Weighted cluster bounds for the t–J–V model on a two-dimensional net with triangles, four-rings and four sites per cell at n = 1/4

Spin-½ electrons move on an infinite two-dimensional lattice with sites A, B, C and D in each cell, and the operators c are projected so that no site is doubly occupied. Each cell's bonds, with the far end's cell offset in brackets, are of five types:
  α: A–B
  β: A–C, B–C
  γ: A–D, B–D
  δ: C–C(1,0)
  ζ: A–C(0,1), B–C(1,1)
Coordination numbers are 4 for A and B, 6 for C, and 2 for D.

  H = Σ_bonds [−t T_ij + V n_i n_j + J(S_i·S_j − (1/4) n_i n_j)],

with T_ij = Σ_σ (c†_iσ c_jσ + h.c.), n_i = n_i↑ + n_i↓ and S_i the spin at i. Here t = −1, V = 3 and J = 0.4. There are n = 1/4 electrons per site, or 1 per cell, and e is the ground-state energy per site. How well do clusters of 2 to 10 sites bound e from below?

Bounds are rounded outwards (lower ones down, upper ones up), and levels are rounded down unless marked “about”; a tiny safety margin can shift even round values. Unless stated otherwise, gaps and percentages come from the printed numbers.

Single bonds. Sharing each site's terms equally among its bonds writes H − μ Σ n_i, with μ = −4, as a sum of two-site operators h.
  α, 1 per cell (1 = A, 2 = B): h = T_12 + 0.4 S_1·S_2 + 2.9 n_1 n_2 + (n_1 + n_2). With N = 0 to 2 electrons the lowest levels are 0, 0 and 4.6.
  β, 2 per cell (1 = A, 2 = C): h = T_12 + 0.4 S_1·S_2 + 2.9 n_1 n_2 + n_1 + (2/3) n_2. The levels are 0, 5/6 − (1/6)√37 ≥ −0.1805 and 64/15.
  γ, 2 per cell (1 = A, 2 = D): h = T_12 + 0.4 S_1·S_2 + 2.9 n_1 n_2 + n_1 + 2 n_2. The levels are 0, 1.5 − 0.5√5 ≥ 0.3819 and 5.6.
  δ, 1 per cell (1 = C, 2 = C): h = T_12 + 0.4 S_1·S_2 + 2.9 n_1 n_2 + (2/3)(n_1 + n_2). The levels are 0, −1/3 and 59/15.
  ζ, 2 per cell (1 = A, 2 = C): the same h as β.
A cell has ⟨Σ n_i⟩ = 1, so e ≥ [0 + 2 × (−0.1805) + 2 × (0) − 0.3334 + 2 × (−0.1805) − 4]/4 ≥ −1.2639.

Upper bounds come from trial states. Uncorrelated sites, filled at random, have energy 0.3625. A Fermi sea with one fixed spin direction on each site in a doubled cell (a net spin of 0.12 per site, densities that differ by up to 0.34 on equivalent sites) gives e ≤ −0.3814. Separate strips holding 11/12 of the bonds, in matrix-product states of bond dimension 120, give e ≤ −0.3880. A gap is the distance from a lower bound to −0.3880, relative to the energy 0.3625 + 0.3880 = 0.7505 gained over the uncorrelated sites.

Anderson's clusters. Averaging a ground state over the lattice's symmetries keeps its energy and gives equivalent terms equal means. The equivalent sites are A ~ B. So if a cluster operator h has the same total coefficient, for each type of term, as one cell of H − μ Σ n_i, then 4e − μ = ⟨h⟩, which is at least the lowest level λ of h over all sectors of particle number and Sᶻ. Each bound has its own best μ, and a cluster's means refer to a mixture of the lowest states of h with the right density. Several clusters (I, II, …) may share h, and then their λ add. In equal sharing, each of them counts once for every symmetric copy that it has per cell. The table gives the lower bound on e when each total is shared equally, and when the shares are optimized. Sites are named by position, so B10 is site B of cell (1,0).
row | sites | shape | bonds | largest sector | equal weights | optimized | gap | seconds
(a) | A00 B00 D00; A00 C01 C11; A00 B00 C00 | triangle; path; triangle | 1α 2γ; 1δ 1ζ; 1α 2β | 6 | −0.9688 | −0.8659 | 64% | <0.1
(b) | A00 B00 D00; A00 C00 C01; A00 C01 C11 | triangle; path; path | 1α 2γ; 1β 1ζ; 1δ 1ζ | 6 | −1.1049 | −1.0001 | 82% | <0.1
(c) | A00 B00 C00 D00; A00 B00 C01 C11 | two triangles; 4-ring | 1α 2β 2γ; 1α 1δ 2ζ | 12 | −0.8865 | −0.6997 | 42% | <0.1
(d) | A00 B00 D00 C01 C11; A00 B00 C00 D00 C01 | triangle, 4-ring; two triangles, one dangling site | 1α 2γ 1δ 2ζ; 1α 2β 2γ 1ζ | 30 | −0.7445 | −0.6743 | 38% | 0.1
(e) | A00 B00 C00 D00 C01; A00 B00 C00 D00 C10 | two triangles, one dangling site; two triangles, one dangling site | 1α 2β 2γ 1ζ; 1α 2β 2γ 1δ | 30 | −0.8830 | −0.7039 | 42% | 0.1
(f) | A00 B00 C00 D00 C01 C11 | two triangles, 4-ring | 1α 2β 2γ 1δ 2ζ | 90 | −0.6574 | −0.6551 | 36% | <0.1
(g) | A00 B00 C00 D00 C01 A10 C11 | two triangles, 4-ring, one dangling site | 1α 2β 2γ 1δ 3ζ | 210 | −0.6836 | −0.6356 | 33% | 0.2
(h) | A00 B00 C00 D00 A10 B10 C10 C11 | three triangles, 5-ring | 2α 4β 2γ 1δ 2ζ | 560 | −0.7039 | −0.6198 | 31% | 0.5
(i) | A00 B00 C00 D00 A01 B01 C01 C11 | three triangles, 4-ring | 2α 4β 2γ 1δ 2ζ | 560 | −0.6803 | −0.5966 | 28% | 0.6
(j) | A00 B00 C00 D00 A10 B10 C10 D10 C11 | four triangles, 5-ring | 2α 4β 4γ 1δ 2ζ | 1680 | −0.6605 | −0.6094 | 30% | 0.7
(k) | A00 B00 C00 D00 A01 B01 C01 D01 C11 | four triangles, 4-ring | 2α 4β 4γ 1δ 2ζ | 1680 | −0.6160 | −0.5493 | 21% | 1
(l) | A00 B00 C00 D00 C01 A10 B10 C10 D10 C11 | four triangles, 4-ring, 5-ring | 2α 4β 4γ 2δ 3ζ | 4200 | −0.5801 | −0.5559 | 22% | 14
(m) | A00 B00 C00 D00 A01 B01 C01 D01 C11 C12 | four triangles, 4-ring, one dangling site | 2α 4β 4γ 1δ 3ζ | 4200 | −0.6371 | −0.5463 | 21% | 15
With equal weights (g), (h), (i), (j) and (m) each lose to some smaller cluster. Optimized, (k) with 9 sites beats every equal-weight row. At equal size, optimized (m) beats (l) despite having fewer bonds.

Number the sites as listed, from 1. Row (a) has bonds α 12, γ 13 23 in I, δ 23, ζ 12 in II and α 12, β 13 23 in III. Its optimized weights, at μ = −2.06, round to
  h on I = 0.33 T_12 + 2(T_13 + T_23)/2 + 0.2 S_1·S_2 + 0.8(S_1·S_3 + S_2·S_3)/2 + 1.45 n_1 n_2 + 5.8(n_1 n_3 + n_2 n_3)/2 + 1.28(n_1 + n_2)/2 + 2.06 n_3.
  h on II = T_23 + 2 T_12 + 0.4 S_2·S_3 + 0.8 S_1·S_2 + 2.9 n_2 n_3 + 5.8 n_1 n_2 + 1.38 n_1 + 1.03 n_2 − 0.4 n_3.
  h on III = 0.67 T_12 + 2(T_13 + T_23)/2 + 0.2 S_1·S_2 + 0.8(S_1·S_3 + S_2·S_3)/2 + 1.45 n_1 n_2 + 5.8(n_1 n_3 + n_2 n_3)/2 + 1.46(n_1 + n_2)/2 + 1.43 n_3.
With 0, 1, 2, … electrons the lowest levels are about 0.000, −0.001, 2.03, 10.24 on I; 0.00, −1.404, −0.28, 10.06 on II; 0.000, 0.001, 2.12, 9.79 on III. The proved minima give e ≥ [−0.0006 − 1.4036 − 0.0001 − 2.06]/4 ≥ −0.8661. A separate certificate, not shown, has less rounded coefficients, and its own minima over all particle numbers give −0.8659.

Row (c) has bonds α 12, β 13 23, γ 14 24 in I and α 12, δ 34, ζ 13 24 in II. Its optimized weights, at μ = −1.53, round to
  h on I = 1.7 T_12 + 2(T_13 + T_23)/2 + 2(T_14 + T_24)/2 − 0.74 S_1·S_2 + 0.8(S_1·S_3 + S_2·S_3)/2 + 0.8(S_1·S_4 + S_2·S_4)/2 − 2.27 n_1 n_2 + 5.8(n_1 n_3 + n_2 n_3)/2 + 5.8(n_1 n_4 + n_2 n_4)/2 + 3.4(n_1 + n_2)/2 + 0.96 n_3 + 1.53 n_4.
  h on II = −0.7 T_12 + T_34 + 2(T_13 + T_24)/2 + 1.14 S_1·S_2 + 0.4 S_3·S_4 + 0.8(S_1·S_3 + S_2·S_4)/2 + 5.17 n_1 n_2 + 2.9 n_3 n_4 + 5.8(n_1 n_3 + n_2 n_4)/2 − 0.34(n_1 + n_2)/2 + 0.57(n_3 + n_4)/2.
The levels are about 0.000, 0.000, −0.001, 6.12, 14.23 on I; 0.00, −1.270, −1.270, 4.77, 12.85 on II. The proved minima give e ≥ [−0.0013 − 1.2705 − 1.53]/4 ≥ −0.7005. A separate certificate with less rounded coefficients gives −0.6997.

Row (f) has bonds α 12, β 13 23, γ 14 24, δ 56, ζ 15 26. Its optimized weights, at μ = −1.37, round to
  h = T_12 + 2(T_13 + T_23)/2 + 2(T_14 + T_24)/2 + T_56 + 2(T_15 + T_26)/2 + 0.4 S_1·S_2 + 0.8(S_1·S_3 + S_2·S_3)/2 + 0.8(S_1·S_4 + S_2·S_4)/2 + 0.4 S_5·S_6 + 0.8(S_1·S_5 + S_2·S_6)/2 + 2.9 n_1 n_2 + 5.8(n_1 n_3 + n_2 n_3)/2 + 5.8(n_1 n_4 + n_2 n_4)/2 + 2.9 n_5 n_6 + 5.8(n_1 n_5 + n_2 n_6)/2 + 2.74(n_1 + n_2)/2 + 0.63 n_3 + 0.74(n_5 + n_6)/2 + 1.37 n_4.
The levels are about 0.00, −1.248, −1.250, 0.41, 4.31, 13.75, 27.63. The proved minimum gives e ≥ [−1.2505 − 1.37]/4 ≥ −0.6552. A separate certificate with less rounded coefficients gives −0.6551.

Row (j) has bonds α 12 56, β 13 23 57 67, γ 14 24 58 68, δ 37, ζ 29 59. In its certificate, at μ = −0.58, h is the sum over rows of the coefficient times the average of the operators.
operators | equal share | mean at equal shares (uncertified) | optimized coefficient, rounded
T_ij on β bonds, total 2:
  T_13, T_67 | 1/2 | −0.34 | 0.59
  T_23, T_57 | 1/2 | −0.21 | 1.41
T_ij on γ bonds, total 2:
  T_14, T_68 | 1/2 | −0.25 | 1.01
  T_24, T_58 | 1/2 | −0.23 | 0.99
S_i·S_j on β bonds, total 0.8:
  S_1·S_3, S_6·S_7 | 1/2 | −0.01 | −0.17
  S_2·S_3, S_5·S_7 | 1/2 | 0.003 | 0.97
n_i n_j on β bonds, total 5.8:
  n_1 n_3, n_6 n_7 | 1/2 | 0.01 | 2.42
  n_2 n_3, n_5 n_7 | 1/2 | 0.05 | 3.38
S_i·S_j on γ bonds, total 0.8:
  S_1·S_4, S_6·S_8 | 1/2 | −0.001 | 0.67
  S_2·S_4, S_5·S_8 | 1/2 | −0.001 | 0.13
n_i n_j on γ bonds, total 5.8:
  n_1 n_4, n_6 n_8 | 1/2 | 0.004 | 1.3
  n_2 n_4, n_5 n_8 | 1/2 | 0.01 | 4.5
n_i on A and B, total 1.16:
  n_1, n_6 | 1/2 | 0.13 | −0.63
  n_2, n_5 | 1/2 | 0.23 | 1.79
n_i on C, total 0.58:
  n_3, n_7 | 2/3 | 0.40 | −0.34
  n_9 | 1/3 | 0.53 | 0.92
The terms that leave no choice add (T_12 + T_56)/2 + T_37 + 2(T_29 + T_59)/2 + 0.4(S_1·S_2 + S_5·S_6)/2 + 2.9(n_1 n_2 + n_5 n_6)/2 + 0.4 S_3·S_7 + 2.9 n_3 n_7 + 0.8(S_2·S_9 + S_5·S_9)/2 + 5.8(n_2 n_9 + n_5 n_9)/2 + 0.58(n_4 + n_8)/2.
The levels are about 0.00, −1.43, −1.860, −1.856, −1.60, −0.35, 1.04, 5.60, 14.34, 24.13. The proved minimum gives e ≥ [−1.8602 − 0.58]/4 ≥ −0.6101. A separate certificate with less rounded coefficients gives −0.6094. Equal weights let ⟨n_9⟩ exceed ⟨n_3⟩ by 0.13, and the optimum brings both to about 0.43.

Reweighting (j) gains 0.0511, or 19% of its gap at equal weights. By the unrounded bounds of separate runs, reweighting only n_i gives 60% of that gain, only n_i n_j gives 22%, only T_ij gives 6% and only S_i·S_j gives 3%. Reweighting all but n_i gives 40%, all but n_i n_j gives 97%, all but T_ij gives 75% and all but S_i·S_j gives 92%.

The gap 0.2214 of (j) splits among the terms of H by the difference of their uncertified means:
term | coefficient per site | mean in the bound | in the best trial state | part of the gap
T_ij on α bonds | 0.25 | −0.083 | 0.189 | 0.068
T_ij on γ bonds | 0.5 | −0.205 | −0.475 | −0.135
T_ij on δ bonds | 0.25 | −0.769 | −0.132 | 0.159
T_ij on ζ bonds | 0.5 | −0.537 | −0.177 | 0.180
n_i n_j on α bonds | 0.725 | 0.022 | 0.008 | −0.010
n_i n_j on β bonds | 1.45 | 0.044 | 0.008 | −0.052
n_i n_j on δ bonds | 0.725 | 0.009 | 0.014 | 0.004
n_i n_j on ζ bonds | 1.45 | 0.004 | 0.009 | 0.007
Seven smaller terms, not listed, make up 0.0002.

Result: −0.5463 ≤ e ≤ −0.3880, a gap of 21%. The lower bound comes from row (m), by a separate certificate that is not shown.